Classical Heisenberg spins on the hcp lattice, with J₁, J₁′, J₃ and J₄′

The infinite hcp lattice consists of the integer points (x, y, z) with x − y ≡ 0 mod 3 for even z and x − y ≡ 1 mod 3 for odd z, with metric R² = x² + xy + y² + 2z². Each site has a classical unit vector S in three dimensions, and H = Σ J Sᵢ·Sⱼ, counting each pair once, with couplings labelled by symmetry class.

class | R² | example | pairs per site
1 | 3 | (0,0,0) to (1,1,0), Δz = 0 | 3
1′ | 3 | (0,0,0) to (1,0,1), Δz = ±1 | 3
3 | 8 | (0,0,0) to (0,0,2) | 1
4′ | 9 | (0,0,0) to (3,0,0), Δz = 0 | 3

Bound the ground-state energy per site, E₀, for (J₁, J₁′, J₃, J₄′) = (−12, 4, 7, −9), (4, 2, −3, −3), (−5, 3, 5, 3) and (20, 13, −3, 4).

Decimal bounds are rounded outwards (lower ones down, upper ones up). The field that saturates the spins is rounded up, and gaps come from the printed bounds.

The Luttinger–Tisza method relaxes |S| = 1 on every site to ⟨|S|²⟩ = 1 on average. The energy is then a quadratic form in Fourier modes, so E₀ ≥ min λ(k), where λ is the lowest eigenvalue of Λ = ½ Σ J e^(ik·r), summed over the separations r from one sublattice to another. Here k·r = ux + vy + wz, and the sublattices are those of (0,0,0) and (1,0,1). The nonzero upper entries are
Λ₁₁ = Λ₂₂ = J₁(cos(2u−v) + cos(u+v) + cos(u−2v)) + J₃ cos 2w + J₄′(cos 3u + cos(3u−3v) + cos 3v)
Λ₁₂ = (1/2)J₁′(e^(i(u+w)) + e^(i(u−w)) + e^(i(−v+w)) + e^(i(−v−w)) + e^(i(−u+v+w)) + e^(i(−u+v−w)))

Symmetric points of the zone, with some exact eigenvalues, are:
k₁ = (0°, 0°, 0°): 3J₁ − 3J₁′ + J₃ + 3J₄′, 3J₁ + 3J₁′ + J₃ + 3J₄′
k₂ = (0°, 0°, 90°): 3J₁ − J₃ + 3J₄′ (×2)
k₃ = (120°, 0°, 0°): (2J₃ + 6J₄′ − 3J₁)/2 (×2)
k₄ = (60°, −60°, 0°): J₃ − J₁ − J₁′ − J₄′, J₁′ + J₃ − J₁ − J₄′
k₅ = (120°, 0°, 90°): (6J₄′ − 3J₁ − 2J₃)/2 (×2)
k₆ = (120°, 60°, 90°): −J₁ − J₃ − J₄′ (×2)

For (−12, 4, 7, −9), in terms of each class's mean C = ⟨Sᵢ·Sⱼ⟩, the energy per site is E = −36C₁ + 12C₁′ + 7C₃ − 27C₄′ ≥ −82. A squared sum of the spins a, b, c, … of a cluster is never negative, and averaging it over the cluster's symmetry images constrains these means. Brackets give the classes of its pairs. Elaborate squares can do better than simple ones, but are listed only where they match the best bound from λ.
On the triangle a (0,0,0), b (1,0,1), c (0,0,2) [ab, bc in class 1′; ac in 3], L₁ = ⟨|a + b + c|²⟩ = 3 + 4C₁′ + 2C₃ ≥ 0. So E + 73 = 3L₁ + 36(1 − C₁) + (1 + C₃) + 27(1 − C₄′) ≥ 0.
In floating point, λ = −68, −70, −2, 24, −16, 14 at the symmetric points. The least found is −508/7, at k = (0°, 0°, 64.6°). A grid of N steps along each reciprocal period misses at most B(2π/N)²/8, where B sums bounds on Λ's second derivatives in those phases. With B = 514/3, the grids N = 8, 64, 8192 (refined only where needed, in interval arithmetic) have the least λ = −72.5419, −72.5714, −508/7, and so prove E₀ ≥ −85.8, −72.78, −72.5715, in 0.4 s.
Coplanar spins at azimuth k·r + φ on the site at r (one φ for each sublattice), with k = (0°, 0°, 64.6°), φ = (0°, 180°), all at polar angle 90° (as whenever none is given), have C = (1, −0.42894, −0.63203, 1) and E ≤ −72.5714. So −72.5715 ≤ E₀ ≤ −72.5714. Relative to the size of the upper bound, the gaps were 13% (bonds), 0.59% (squares) and 0.00014% (Luttinger–Tisza, all from the grid and rounding). The lower bound used only ⟨|S|²⟩ = 1, so it holds for every mode. The uniform mode has eigenvalue −44, so at magnetization M, E ≥ −72.5715 + 28.5715M², and a field h ≥ 57.15, which adds −hM, saturates the spins.

For (4, 2, −3, −3), E = 12C₁ + 6C₁′ − 3C₃ − 9C₄′ ≥ −30.
On the equilateral triangle a (0,0,0), b (1,1,0), c (−1,2,0) [all pairs in class 1], ⟨|a + b + c|²⟩ = 3 + 6C₁, so L₂ = 1 + 2C₁ ≥ 0.
On the regular tetrahedron a (2,−1,0), b (0,0,0), c (1,1,0), d (1,0,1) [ab, ac, bc in 1; ad, bd, cd in 1′], ⟨|a + b + c + d|²⟩ = 4 + 6C₁ + 6C₁′, so L₃ = 2 + 3C₁ + 3C₁′ ≥ 0. So E + 19 = 3L₂ + 2L₃ + 3(1 − C₃) + 9(1 − C₄′) ≥ 0.
Here λ = −6, 6, −18, −6, −12, 2 at the symmetric points. The least found is −18.0933, at k = (116.9°, 0°, 0°). With B = 355/6, the grids N = 8, 64, 8192 have the least λ = −16.7279, −18.0823, −18.0933, and so prove E₀ ≥ −21.3, −18.154, −18.0934, in 0.4 s.
Coplanar spins with k = (120°, −3.1°, 0°), φ = (0°, 60°) have C = (−0.498492, −0.031710, 1, 0.991237) and E ≤ −18.0932. So −18.0934 ≤ E₀ ≤ −18.0932. The gaps were 66% (bonds), 5.0% (squares) and 0.0011% (Luttinger–Tisza, all from the grid and rounding).

For (−5, 3, 5, 3), E = −15C₁ + 9C₁′ + 5C₃ + 9C₄′ ≥ −38.
On the centred triangle a (0,0,0), b (3,0,0), c (1,1,0), d (0,3,0) [ac, bc, cd in 1; ab, ad, bd in 4′], L₄ = ⟨|a + b − 2c + d|²⟩ = 7 − 12C₁ + 6C₄′ ≥ 0.
On the sites of L₄, ⟨|a + b − c + d|²⟩ = 4 − 6C₁ + 6C₄′, so L₅ = 2 − 3C₁ + 3C₄′ ≥ 0. So E + 65/4 = (9/4)L₁ + L₄ + L₅ + (1/2)(1 + C₃) ≥ 0.
Here λ = −10, −11, 43/2, 4, 23/2, −3 at the symmetric points. The least found is −15.1254, at k = (22°, −22°, 67.3°). With B = 269/4, the grids N = 8, 64, 8192 have the least λ = −14.6209, −15.1215, −15.1254, and so prove E₀ ≥ −19.9, −15.203, −15.1255, in 1 s.
Coplanar spins with k = (22°, −22°, 67.3°), φ = (0°, 178.8°) have C = (0.604491, −0.331144, −0.702153, 0.048114) and E ≤ −15.1254. So −15.1255 ≤ E₀ ≤ −15.1254. The gaps were 151% (bonds), 7.4% (squares) and 0.00066% (Luttinger–Tisza, all from the grid and rounding).

For (20, 13, −3, 4), E = 60C₁ + 39C₁′ − 3C₃ + 12C₄′ ≥ −114.
On the sites of L₄, ⟨|a + b + c + d|²⟩ = 4 + 6C₁ + 6C₄′, so L₆ = 2 + 3C₁ + 3C₄′ ≥ 0.
On the rhombus a (2,−1,0), b (0,0,0), c (3,0,0), d (1,1,0) [ab, ac, ad, bd, cd in 1; bc in 4′], ⟨|a + b + c + d|²⟩ = 4 + 10C₁ + 2C₄′, so L₇ = 2 + 5C₁ + C₄′ ≥ 0. So E + 40 = 13L₃ + (13/4)L₆ + (9/4)L₇ + 3(1 − C₃) ≥ 0.
Here λ = 30, 75, −21, −40, −15, −21 at the symmetric points. The least found is −40, at k₄.
Collinear spins with k = (−60°, 60°, 0°), φ = (0°, −120°) have C = (−1/3, −1/3, 1, −1/3) and E = −40. So E₀ = −40. The gaps were 185% (bonds) and 0 (squares).